Sturm sequences for 16 bosons that pair into molecules

Atoms a and molecules b are bosons with a†a + 2b†b = 16, and H = Ub†²b² + δb†b + g(b†a² + h.c.). Enclose the two lowest levels E₀ and E₁ for
  (a) U = −1, δ = −1, g = 1
  (b) U = 1, δ = −6, g = 1
  (c) U = −1, δ = −1, g = 2
  (d) U = 1, δ = 2, g = 2

Bounds are rounded outwards (lower ones down, upper ones up), and square roots are rounded up. Percentages come from the rounded numbers as printed, and are rounded up.

(a) In the states with k molecules, for k = 0 to 8, H is tridiagonal, and the squared element from k to k + 1 is cₖ = g²(k + 1)(16 − 2k)(15 − 2k). The diagonal is d = (0, −1, −4, −9, −16, −25, −36, −49, −64), and c = (240, 364, 396, 360, 280, 180, 84, 16). With √c ≤ (15.5, 19.1, 19.9, 19, 16.8, 13.5, 9.2, 4), Gershgorin gives E₀ ≥ −68. Gaussian elimination writes H − E as a sum of squares, weighted by the pivots q₀ = d₀ − E and qₖ₊₁ = dₖ₊₁ − E − cₖ/qₖ. By Sylvester's law of inertia, as many are negative as there are levels below E. They are exact fractions, shown rounded:
E | pivots (rounded) | levels below E
−65.3 | 65.30, 60.62, 55.30, 49.14, 41.97, 33.63, 23.95, 12.79, 0.05 | 0
−65.2 | 65.20, 60.52, 55.19, 49.02, 41.86, 33.51, 23.83, 12.67, −0.06 | 1
−55.2 | 55.20, 49.85, 43.90, 37.18, 29.52, 20.71, 10.51, −1.79, 0.13 | 1
−55.1 | 55.10, 49.74, 43.78, 37.06, 29.38, 20.57, 10.35, −2.02, −0.96 | 2
So −65.3 < E₀ < −65.2 and −55.2 < E₁ < −55.1. E₁ − E₀ is 10.1 to within 1.0%.

(b) The diagonal is d = (0, −6, −10, −12, −12, −10, −6, 0, 8), and c = (240, 364, 396, 360, 280, 180, 84, 16). With √c ≤ (15.5, 19.1, 19.9, 19, 16.8, 13.5, 9.2, 4), Gershgorin gives E₀ ≥ −50.9.
E | pivots (rounded) | levels below E
−44.5 | 44.50, 33.11, 23.51, 15.65, 9.50, 5.03, 2.71, 13.46, 51.31 | 0
−44.4 | 44.40, 32.99, 23.37, 15.45, 9.10, 3.65, −10.97, 52.06, 52.09 | 1
−31.5 | 31.50, 17.88, 1.14, −326.91, 20.60, 7.91, 2.74, 0.84, 20.49 | 1
−31.4 | 31.40, 17.76, 0.90, −420.27, 20.26, 7.58, 1.64, −19.66, 40.21 | 2
So −44.5 < E₀ < −44.4 and −31.5 < E₁ < −31.4. E₁ − E₀ is 13 to within 0.8%.

(c) The diagonal is d = (0, −1, −4, −9, −16, −25, −36, −49, −64), and c = (960, 1456, 1584, 1440, 1120, 720, 336, 64). With √c ≤ (31, 38.2, 39.8, 38, 33.5, 26.9, 18.4, 8), Gershgorin gives E₀ ≥ −87.5.
E | pivots (rounded) | levels below E
−81.2 | 81.20, 68.38, 55.91, 43.87, 32.37, 21.60, 11.87, 3.90, 0.79 | 0
−81.1 | 81.10, 68.26, 55.77, 43.70, 32.15, 21.26, 11.23, 2.19, −12.15 | 1
−70.4 | 70.40, 55.76, 40.29, 22.08, −10.80, 149.07, 29.57, 10.04, 0.02 | 1
−70.3 | 70.30, 55.64, 40.13, 21.83, −11.66, 141.37, 29.21, 9.80, −0.23 | 2
So −81.2 < E₀ < −81.1 and −70.4 < E₁ < −70.3. E₁ − E₀ is 10.8 to within 1.0%.

(d) The diagonal is d = (0, 2, 6, 12, 20, 30, 42, 56, 72), and c = (960, 1456, 1584, 1440, 1120, 720, 336, 64). With √c ≤ (31, 38.2, 39.8, 38, 33.5, 26.9, 18.4, 8), Gershgorin gives E₀ ≥ −72.
E | pivots (rounded) | levels below E
−59 | 59.00, 44.73, 32.45, 22.18, 14.09, 9.50, 25.20, 101.67, 130.37 | 0
−58 | 58.00, 43.45, 30.49, 18.05, −1.79, 712.58, 98.99, 110.61, 129.42 | 1
−32 | 32.00, 4.00, −326.00, 48.86, 22.53, 12.28, 15.38, 66.15, 103.03 | 1
−31 | 31.00, 2.03, −679.44, 45.33, 19.23, 2.77, −186.98, 88.80, 102.28 | 2
So −59 < E₀ < −58 and −32 < E₁ < −31. E₁ − E₀ is 27 to within 3.8%.